Ground state of 4 logarithmic charges on the half-line x > −1 beside 2 fixed charges

4 classical unit charges move on the half-line x > −1, with the pair energy −ln|x − x′|. Each also has the energy U(x) = x − (3/2) ln|x + 1| − 3 ln|x|, from a uniform field, a charge 3/2 fixed at −1 and a charge 3 fixed at 0. Find the lowest energy E₀, and how many charges lie on each side of 0.

Bounds, including the cost of any other n, are rounded outwards (lower ones down, upper ones up). Gaps come from the printed bounds.

With the order fixed, and the number n of charges left of 0, every term is convex, so the energy lies above its tangent plane and a stationary point is that sector's minimum. Following Stieltjes, let y = Π(x − x_i). The force on x_i from the other mobile charges is y″/(2y′), and must equal U′ = 1 − (3/2)/(x + 1) − 3/x. So (x² + x)y″ + (−2x² + 7x + 6)y′ vanishes at all 4 zeros of y, and is a multiple of y. The leading power fixes the factor as −8x + λ, with λ still free.

Moving −8xy to the left leaves a tridiagonal eigenvalue problem for λ:
1 ↦ 8x
x ↦ 6x² + 7x + 6
x² ↦ 4x³ + 16x² + 14x
x³ ↦ 2x⁴ + 27x³ + 24x²
x⁴ ↦ 40x⁴ + 36x³
The leading minors of λ minus this matrix, by the three-term recursion, are
λ
λ² − 7λ − 48
λ³ − 23λ² − 20λ + 768
λ⁴ − 50λ³ + 505λ² + 1980λ − 16128
λ⁵ − 90λ⁴ + 2433λ³ − 16564λ² − 93888λ + 589824

The last has 5 real roots. Each gives a y with a different n, as isolating its zeros in interval arithmetic shows, so every sector is covered. Σx and E use the unrounded zeros.
λ | Σx | zeros | n | E, at least
−5.786 | 22.893 | 2.144, 4.05, 6.563, 10.136 | 0 | −15.191533
4.648 | 17.676 | −0.732, 3.205, 5.797, 9.406 | 1 | −13.0694
16.373 | 11.813 | −0.823, −0.542, 4.722, 8.457 | 2 | −6.8909
29.766 | 5.117 | −0.871, −0.668, −0.407, 7.063 | 3 | 3.5310
44.998 | −2.499 | −0.901, −0.744, −0.541, −0.313 | 4 | 18.5913
Each sector attains its E, so −15.191533 ≤ E₀ ≤ −15.191532, with n = 0. Any other n costs at least 2.1 more. For n = 0, y ≈ x⁴ − 22.89x³ + 178.6x² − 557.1x + 577.7.

Cluster bounds, for comparison. Averaging over all subsets of m charges, E is 12/(m(m − 1)) times the mean energy of a subset in the weaker field tU, with t = (m − 1)/3. The same equation gives a subset's minimum. The last column is the gap per pair, relative to the unit coupling.
m | t | best positions | minimum | factor | lower bound | gap
2 | 1/3 | 2.729, 8.714 | −2.93864 | 6 | −17.632 | 41%
3 | 2/3 | 2.343, 5.21, 9.616 | −8.00067 | 2 | −16.002 | 14%